Three electrons in a lattice of five wells, in one dimension

Three electrons (ħ = m = 1) move in the continuum between hard walls at x = ±5, in the potential v(x) = −0.5 cos(πx). They have the softened Coulomb repulsion w(r) = 2/√(r² + 0.25). E is the lowest doublet, and E′ the lowest quartet.

Bounds, including those on w, one-electron levels and Onsager's cost, are rounded outwards (lower ones down, upper ones up). Gaps come from the printed numbers.

The lowest one-electron levels are:
orbital | free wavenumber | energy to first order in v | certified at least
1 | (1/10)π | 0.049 + 0 | 0.023
2 | (1/5)π | 0.197 + 0 | 0.167
3 | (3/10)π | 0.444 + 0 | 0.405
4 | (2/5)π | 0.790 + 0 | 0.722
5 | (1/2)π | 1.234 − 0.250 | 0.977
Dropping w gives E ≥ 2 × 0.023 + 0.167 = 0.213, and w ≥ w(10) ≥ 0.199 for each of three pairs raises that to 0.810.

Onsager: w is positive definite, so the three electrons with countercharges 0.5, 0.7 and 0.5 at −3.5, 0 and 3.5 have energy ≥ 0, self-terms included. In place of their repulsion, v gains 0.5w(|x + 3.5|) + 0.7w(|x|) + 0.5w(|x − 3.5|), at a cost of ½(3 + 0.5² + 0.7² + 0.5²)w(0) + 0.7w(3.5) + 0.25w(7) ≤ 8.448. The new levels give E ≥ 2 × 1.857 + 1.889 − 8.448 = −2.845, worse than dropping w.

A preliminary trial state gives E ≤ 2.37. Bazley's inequality w ≥ P[P(w + c)⁻¹P]⁻¹P − c holds for any projection P and shift c > 0. If P keeps the orbital products with energy under the cutoff 2.37 + 3c, all others stay at or above 2.37, and a finite matrix gives the bound. Projected singly, the pairs in the orbitals (1,1,2), even or odd under exchange, would trade means for harmonic means:
pair | number | ⟨w⟩ | 1/⟨1/(w + 0.05)⟩ − 0.05
(1,1) even | 1 | 1.476 | 0.938
(1,2) odd | 1.5 | 1.183 − 0.558 ≈ 0.625 | 0.523
(1,2) even | 0.5 | 1.183 + 0.558 ≈ 1.741 | 1.186
First order is about 0.213 + 1.476 + 1.5 × 0.625 + 0.5 × 1.741 ≈ 3.497. The cutoff 2.52 keeps 48 doublets and gives 2.355. The best trial state's main configurations in the first eight orbitals have these uncertified weights.
orbitals | energy | in that matrix's lowest state | in the best trial state
(1,1,2) | 2 × 0.023 + 0.167 = 0.213 | 0.3089 | 0.3088
(1,2,3) | 0.023 + 0.167 + 0.405 = 0.595 | 0.2143 | 0.2163
(2,3,3) | 0.167 + 2 × 0.405 = 0.977 | 0.1202 | 0.1203
(1,1,4) | 2 × 0.023 + 0.722 = 0.768 | 0.1159 | 0.1142
(1,3,4) | 0.023 + 0.405 + 0.722 = 1.150 | 0.0970 | 0.0933
(1,2,5) | 0.023 + 0.167 + 0.977 = 1.167 | 0.0587 | 0.0585
(3,3,4) | 2 × 0.405 + 0.722 = 1.532 | 0.0369 | 0.0392
all others | – | 0.0481 | 0.0494

Rayleigh–Ritz gives upper bounds, and gaps are relative to w's effect, 2.15.
c | cutoff | states | lower | upper | gap | time
0.05 | 2.52 | 48 | 2.3550 | 2.3639 | 0.41% | 50 ms
0.7 | 4.47 | 123 | 2.3595 | 2.3606 | 0.051% | 60 ms
2 | 8.37 | 326 | 2.36001 | 2.36015 | 0.0065% | 0.12 s
5 | 17.37 | 1018 | 2.360092 | 2.360109 | 0.00079% | 0.91 s
So 2.360092 ≤ E ≤ 2.360109. The trial state has ⟨Σw⟩ ≈ 1.64 and largest natural occupations 1.336, 0.992, 0.627, 0.033.

The same method encloses the other state.
state | bound without w | main orbitals and weight | lower | upper | minus E
lowest quartet | 0.595 | (1,2,3), 73% | 2.3773775 | 2.3773805 | [0.0172685, 0.0172885]

Other repulsions give:
w | E | E′ − E
0.2/√(r² + 0.25) | [0.52178, 0.52189] | [0.27591, 0.27603]
0.5/√(r² + 0.25) | [0.92042, 0.92071] | [0.16686, 0.16717]
1/√(r² + 0.25) | [1.46875, 1.46898] | [0.07300, 0.07325]
3/√(r² + 0.25) | [3.14750, 3.14753] | [0.00521, 0.00527]